Ising model on the three-layer fcc(100) film, with J₁, J₁′, J₁″, J₂ and J₂′

The infinite three-layer fcc(100) film consists of the integer points (x, y, z) with x + y + z even and z = 0, 2 (type A) or 1 (type B), with metric R² = x² + y² + z². Each site has a spin σ = ±1, and H = Σ J σᵢσⱼ, counting each pair once, with couplings labelled by symmetry class.

class | R² | example | pairs per site
1 | 2 | (0,0,0) to (1,0,1), A–B | 8/3
1′ | 2 | (0,0,0) to (1,1,0), A–A | 4/3
1″ | 2 | (1,0,1) to (0,1,1), B–B | 2/3
2 | 4 | (0,0,0) to (2,0,0), A–A, Δz = 0 | 4/3
2′ | 4 | (−1,0,1) to (1,0,1), B–B | 2/3

Bound the ground-state energy per site, E₀, for (J₁, J₁′, J₁″, J₂, J₂′) = (3, −1, 3, 2, 1), (3, 3, −2, 2, 2), (−3, 1, 1, 2, 1) and (5, 5, −5, 2, −1).

With spatial averages C = ⟨σᵢσⱼ⟩, the energy per site is E = (8/3)J₁C₁ + (4/3)J₁′C₁′ + (2/3)J₁″C₁″ + (4/3)J₂C₂ + (2/3)J₂′C₂′. An inequality that holds in every state of a small cluster can be averaged over all the cluster's symmetry images. That makes it a linear constraint on these moments in any configuration, periodic or not. Below, a, b, c, … are the values on a cluster's sites, in order, and brackets give the classes of their pairs. Each step adds a constraint that the last optimum violates, and minimizes E again. The steps were picked from a wider search, with the final certificate known.

For (3, −1, 3, 2, 1), E = 8C₁ − (4/3)C₁′ + 2C₁″ + (8/3)C₂ + (2/3)C₂′. Term by term, E ≥ −44/3 at the moments (C₁, C₁′, C₁″, C₂, C₂′) = (−1, 1, −1, −1, −1).
On the right triangle a (0,0,0), b (2,0,0), c (1,0,1) [ac, bc in class 1; ab in 2], ⟨(a+b+c)²⟩ = 3 + 4C₁ + 2C₂ ≥ 1, as the sum is odd, so L₁ = 1 + 2C₁ + C₂ ≥ 0. It was −2 at the last optimum; now linear programming gives E ≥ −28/3 at (−1, 1, −1, 1, −1).
On the equilateral triangle a (0,0,0), b (1,0,1), c (0,1,1) [ab, ac in 1; bc in 1″], (a+b+c)² ≥ 1 gives L₂ = 1 + 2C₁ + C₁″ ≥ 0. It was −2; now E ≥ −20/3 at (0, 1, −1, −1, −1).
On (0,0,0), (2,0,0), (1,1,0) [ac, bc in 1′; ab in 2], (a+b−c)² ≥ 1 gives L₃ = 1 − 2C₁′ + C₂ ≥ 0. It was −2; now E ≥ −16/3 at (−1, 1, 1, 1, −1).
On (0,0,0), (−1,0,1), (1,0,1) [ab, ac in 1; bc in 2′], (a+b+c)² ≥ 1 gives L₄ = 1 + 2C₁ + C₂′ ≥ 0. It was −2, but (0, 0, −1, −1, −1) still reaches −16/3.
On (−1,0,1), (1,0,1), (0,1,1) [ac, bc in 1″; ab in 2′], (a+b+c)² ≥ 1 gives L₅ = 1 + 2C₁″ + C₂′ ≥ 0. It was −2; now E ≥ −44/9 at (−1/3, 1/3, −1/3, −1/3, −1/3).
On a (0,0,0), b (0,−1,1), c (−1,0,1), d (1,0,1), e (0,1,1) [ab, ac, ad, ae in 1; bc, bd, ce, de in 1″; be, cd in 2′], ⟨(a+b+c+d+e)²⟩ = 5 + 8C₁ + 8C₁″ + 4C₂′ ≥ 1, so L₆ = 1 + 2C₁ + 2C₁″ + C₂′ ≥ 0. It was −2/3; now E ≥ −14/3 at (−1/2, 1/2, 0, 0, 0).
The certificate is E + 14/3 = 2L₁ + (4/3)L₂ + (2/3)L₃ + (1/3)L₄ + (1/3)L₆, in which no term is negative. From above, a search of periodic cells suggests σ = −1 only where 7x − y ≡ 0, 1, 3, 5, 6, 8, 11, 14 mod 16 (24-site cell). Per cell 48 of 64, 8 of 32, 8 of 16, 16 of 32 and 8 of 16 pairs are antiparallel, which matches the optimum, so E₀ = −14/3.
Relative to the ordering energy (a uniformly random configuration’s energy minus this one’s), 14/3, the gap went 214%, 100%, 43%, 14%, 14%, 4.8%, 0, and dropping one constraint reopens it to 71% (L₁), 29% (L₂), 14% (L₃), 14% (L₄) or 4.8% (L₆). For general couplings the multipliers are (2J₁′ + 4J₂)/3 on L₁, (4J₁ − 2J₁′ − 4J₂ − 2J₂′)/3 on L₂, −2J₁′/3 on L₃, (2J₁ − J₁′ − J₁″ − 2J₂ + J₂′)/3 on L₄ and (J₁′ + J₁″ + 2J₂ + J₂′ − 2J₁)/3 on L₆. Varying J₂′ alone, the proof holds for 0 ≤ J₂′ ≤ 3. Below 0 the structure is beaten by σ = −1 on type A and σ = +1 on type B, with moments (−1, 1, 1, 1, 1). Above 3 it is beaten by σ = −1 only where x − y ≡ 0, 1 mod 4 (6-site cell), with moments (0, 0, 0, −1, −1).

For (3, 3, −2, 2, 2), E = 8C₁ + 4C₁′ − (4/3)C₁″ + (8/3)C₂ + (4/3)C₂′. With L₁ to L₆, E ≥ −28/3 at (−1, −1, 1, 1, 1).
On (0,0,0), (1,1,0), (1,0,1) [ac, bc in 1; ab in 1′], (a+b+c)² ≥ 1 gives L₇ = 1 + 2C₁ + C₁′ ≥ 0. It was −2, but (0, −1, 1, −1, −1) still reaches −28/3.
On the sites of L₅, (a+b−c)² ≥ 1 gives L₈ = 1 − 2C₁″ + C₂′ ≥ 0. It was −2; now E ≥ −8 at (0, −1, 0, −1, −1).
On the sites of L₃, (a+b+c)² ≥ 1 gives L₉ = 1 + 2C₁′ + C₂ ≥ 0. It was −2; now E ≥ −52/9 at (−1/3, −1/3, 1/3, −1/3, −1/3).
On a (1,−1,0), b (0,0,0), c (2,0,0), d (1,1,0), e (1,0,1) [ae, be, ce, de in 1; ab, ac, bd, cd in 1′; ad, bc in 2], ⟨(a+b+c+d+e)²⟩ = 5 + 8C₁ + 8C₁′ + 4C₂ ≥ 1, so L₁₀ = 1 + 2C₁ + 2C₁′ + C₂ ≥ 0. It was −2/3; now E ≥ −14/3 at (−1/2, 0, 1/2, 0, 0).
The certificate is E + 14/3 = L₁ + (2/3)L₄ + (2/3)L₇ + (2/3)L₈ + (5/3)L₁₀. Take σ = −1 only at (−2,0,0), (0,0,0), (0,4,0), (0,6,0), (1,0,1), (0,1,1), (1,2,1), (0,3,1), (−2,0,2), (0,0,2), (1,3,2), (0,6,2), with periods (2,−2,0), (3,5,0) (24-site cell). Per cell 48 of 64, 16 of 32, 4 of 16, 16 of 32 and 8 of 16 pairs are antiparallel, which matches the optimum, so E₀ = −14/3.
Relative to the ordering energy, 14/3, the gap went 100%, 100%, 71%, 24%, 0, and dropping one constraint reopens it to 14% (L₁), 7.1% (L₄), 14% (L₇), 14% (L₈) or 24% (L₁₀). As C₁ = −1/2 + (1/4)L₁ + (1/2)L₇ − (1/4)L₁₀, any configuration within ε of E₀ has −1/2 − (3/20)ε ≤ C₁ ≤ −1/2 + (3/4)ε.

For (−3, 1, 1, 2, 1), E = −8C₁ + (4/3)C₁′ + (2/3)C₁″ + (8/3)C₂ + (2/3)C₂′. With L₁ to L₁₀, E ≥ −34/3 at (1, 0, 0, −1, −1).
On the sites of L₁, (a+b−c)² ≥ 1 gives L₁₁ = 1 − 2C₁ + C₂ ≥ 0. It was −2; now E ≥ −22/3 at (1, −1, 0, 1, −1).
On the sites of L₇, (a+b−c)² ≥ 1 gives L₁₂ = 1 − 2C₁ + C₁′ ≥ 0. It was −2; now E ≥ −14/3 at (1, 1, 0, 1, −1).
On the sites of L₄, (b+c−a)² ≥ 1 gives L₁₃ = 1 − 2C₁ + C₂′ ≥ 0. It was −2; now E ≥ −40/9 at (1/3, −1/3, −1/3, −1/3, −1/3).
On the sites of L₁₀, ⟨(a+b+c+d−e)²⟩ = 5 − 8C₁ + 8C₁′ + 4C₂ ≥ 1, so L₁₄ = 1 − 2C₁ + 2C₁′ + C₂ ≥ 0. It was −2/3; now E ≥ −13/3 at (1/2, 0, −1/2, 0, 0).
On the sites of L₂, (b+c−a)² ≥ 1 gives L₁₅ = 1 − 2C₁ + C₁″ ≥ 0. It was −1/2; now E ≥ −4 at (1/2, 0, 0, 0, 0).
The certificate is E + 4 = 2L₁₁ + (2/3)L₁₃ + (2/3)L₁₄ + (2/3)L₁₅. Take σ = −1 only where y ≡ 0, 1 mod 4 (12-site cell). Per cell 8 of 32, 8 of 16, 4 of 8, 8 of 16 and 4 of 8 pairs are antiparallel, which matches the optimum, so E₀ = −4.
Relative to the ordering energy, 4, the gap went 183%, 83%, 17%, 11%, 8.3%, 0, and dropping one constraint reopens it to 33% (L₁₁), 17% (L₁₃), 11% (L₁₄) or 8.3% (L₁₅). The simpler choice of σ = −1 only where x − y ≡ 0, 1 mod 4 (6-site cell) has moments (0, 0, 0, −1, −1), so the certificate's nonzero term is L₁₅ = 1, and it lies (2/3)·1 = 2/3 above the lower bound.

For (5, 5, −5, 2, −1), E = (40/3)C₁ + (20/3)C₁′ − (10/3)C₁″ + (8/3)C₂ − (2/3)C₂′. With L₁ to L₁₅, E ≥ −32/3 at (−1/2, 0, 1, 0, 1).
The certificate is E + 32/3 = (4/3)L₁ + 4L₇ + (4/3)L₁₀ + (10/3)(1 − C₁″) + (2/3)(1 − C₂′). Take σ = −1 only at (0,0,0), (1,0,1), (0,1,1), (1,2,1), (0,3,1), (1,3,2), with periods (2,2,0), (2,−2,0) (12-site cell). Per cell 24 of 32, 8 of 16, 0 of 8, 8 of 16 and 0 of 8 pairs are antiparallel, which matches the optimum, so E₀ = −32/3.
Relative to the ordering energy, 32/3, dropping one constraint reopens the gap to 8.3% (L₁), 38% (L₇) or 8.3% (L₁₀). For general couplings the multipliers are (2J₁ − 2J₁′ + 2J₂)/3 on L₁, (4J₁ − 4J₂)/3 on L₇, (2J₁′ + 2J₂ − 2J₁)/3 on L₁₀, −2J₁″/3 on (1 − C₁″) and −2J₂′/3 on (1 − C₂′). Varying J₁″ alone, the proof holds for J₁″ ≤ 0.

The searches whose results were kept took 0.7 s.